The saturation field of a Heisenberg magnet on an infinite decorated chain of four sites per cell

Site i has spin sᵢ and spin vector Sᵢ (ħ = 1). H is the sum of h over all shifts of the site numbers by multiples of 4. When −BΣᵢ Sᵢᶻ is added, the fully polarized state is a ground state exactly when B ≥ B*. Enclose B* for
  (a) h = S₁·S₂ + 3S₁·S₄ + S₁·S₅ + S₂·S₃ + 2S₂·S₄ + S₃·S₆, with all spins 1/2
  (b) h = S₁·S₂ + 2S₁·S₄ + 3S₁·S₅ + 3S₂·S₃ + 2S₂·S₄ + S₃·S₆, with all spins 1
  (c) h = S₁·S₂ + 2S₁·S₄ + 3S₁·S₅ + 3S₂·S₃ + 3S₂·S₄ + 2S₃·S₆, with all spins 1/2
  (d) h = S₁·S₂ + S₁·S₄ + S₁·S₅ + S₂·S₃ + S₂·S₄ + S₃·S₆, with spin 1/2 on sites 1, 3 and 4; 1 on site 2

Bounds are rounded outwards (lower ones down, upper ones up). Percentages come from the rounded numbers as printed.

(a) Put nᵢ = sᵢ − Sᵢᶻ ≥ 0 and let J be the couplings. Counted from the polarized state, the energy is Σ Jnᵢnⱼ + Σ (B − Σⱼ Jsⱼ)nᵢ plus the transverse exchange. With |A|² = A†A, that exchange is the cross part of W/2, where
  W = (3/8)|2S₁⁺ + 3S₄⁺|² + |S₁⁺ + S₅⁺|² + |S₂⁺ + S₃⁺|² + |S₃⁺ + S₆⁺|² + (1/8)|S₁⁺ + 2S₂⁺ + 2S₄⁺|² + (1/4)|S₁⁺ + 3S₂⁺ + 2S₄⁺|² + translates.
The rest of W is Σ κᵢSᵢ⁻Sᵢ⁺, and Sᵢ⁻Sᵢ⁺ = nᵢ(2sᵢ + 1 − nᵢ) ≤ 2sᵢnᵢ. Both W and Σ Jnᵢnⱼ are nonnegative and can be dropped. So no number of flips lowers the energy once B ≥ Σⱼ Jsⱼ + κᵢsᵢ at every site:
site | Σⱼ Jsⱼ | κᵢ | field
1 | 3 | 3/2 + 1 + 1 + 1/8 + 1/4 = 31/8 | 79/16
2 | 5/2 | 1 + 1 + 1/2 + 9/4 = 19/4 | 39/8
3 | 1 | 1 + 1 = 2 | 2
4 | 5/2 | 27/8 + 1/2 + 1 = 39/8 | 79/16
So B* ≤ 79/16.

One magnon, made by Σ uᵢSᵢ⁻, lowers the energy if B < Σ Jsᵢsⱼ(uᵢ − uⱼ)²/Σ sᵢuᵢ². With u = (3, 0, 0, −2), changing sign from cell to cell,
  B* ≥ [(1/4)·3² + (3/4)·5² + (1/4)·6² + (1/2)·2²]/[(1/2)·3² + (1/2)·2²] = 64/13 ≥ 4.9230.

Hence 4.9230 ≤ B* ≤ 4.9375, a gap of 0.29% of the lower bound.

(b) Now
  W = (1/12)|S₁⁺ + 4S₂⁺|² + (1/3)|S₁⁺ + 4S₄⁺|² + 3|S₁⁺ + S₅⁺|² + 3|S₂⁺ + S₃⁺|² + |S₃⁺ + S₆⁺|² + (2/9)|S₁⁺ + 3S₂⁺ + 3S₄⁺|² + translates.
It is enough that B reach these fields:
site | Σⱼ Jsⱼ | κᵢ | field
1 | 9 | 1/12 + 1/3 + 3 + 3 + 2/9 = 239/36 | 563/36
2 | 7 | 4/3 + 3 + 1 + 2 = 22/3 | 43/3
3 | 4 | 3 + 1 = 4 | 8
4 | 4 | 16/3 + 2 = 22/3 | 34/3
So B* ≤ 563/36.

With u = (7, −1, 0, −1), changing sign from cell to cell,
  B* ≥ [3·8² + 3·14² + 4·1²]/[7² + 2·1²] = 784/51 ≥ 15.3725.

Hence 15.3725 ≤ B* ≤ 15.6389, a gap of 1.7% of the lower bound.

(c) Now
  W = (1/4)|S₁⁺ + 4S₄⁺|² + 3|S₁⁺ + S₅⁺|² + (1/6)|S₂⁺ + S₃⁺|² + (17/12)|S₂⁺ + 2S₃⁺|² + 2|S₃⁺ + S₆⁺|² + (1/3)|S₁⁺ + 3S₂⁺ + 3S₄⁺|² + translates.
It is enough that B reach these fields:
site | Σⱼ Jsⱼ | κᵢ | field
1 | 9/2 | 1/4 + 3 + 3 + 1/3 = 79/12 | 187/24
2 | 9/2 | 1/6 + 17/12 + 2 + 3 = 79/12 | 187/24
3 | 5/2 | 1/6 + 17/3 + 2 = 47/6 | 77/12
4 | 5/2 | 4 + 3 = 7 | 6
So B* ≤ 187/24.

With u = (5, 0, 0, −1), changing sign from cell to cell,
  B* ≥ [(1/4)·5² + (1/2)·6² + (3/4)·10² + (3/4)·1²]/[(1/2)·5² + (1/2)·1²] = 100/13 ≥ 7.6923.

Hence 7.6923 ≤ B* ≤ 7.7917, a gap of 1.3% of the lower bound.

(d) Now
  W = |S₁⁺ + S₅⁺|² + (1/2)|S₂⁺ + 2S₃⁺|² + (1/2)|2S₃⁺ + S₆⁺|² + |S₁⁺ + S₂⁺ + S₄⁺|² + translates.
It is enough that B reach these fields:
site | Σⱼ Jsⱼ | κᵢ | field
1 | 5/2 | 1 + 1 + 1 = 3 | 4
2 | 2 | 1/2 + 1/2 + 1 = 2 | 4
3 | 2 | 2 + 2 = 4 | 4
4 | 3/2 | 1 | 2
So B* ≤ 4.

With u = (7, −2, 0, −1), changing sign from cell to cell,
  B* ≥ [(1/2)·9² + (1/4)·8² + (1/4)·14² + 2² + (1/2)·1²]/[(1/2)·7² + 2² + (1/2)·1²] = 110/29 ≥ 3.7931.

Hence 3.7931 ≤ B* ≤ 4, a gap of 5.5% of the lower bound.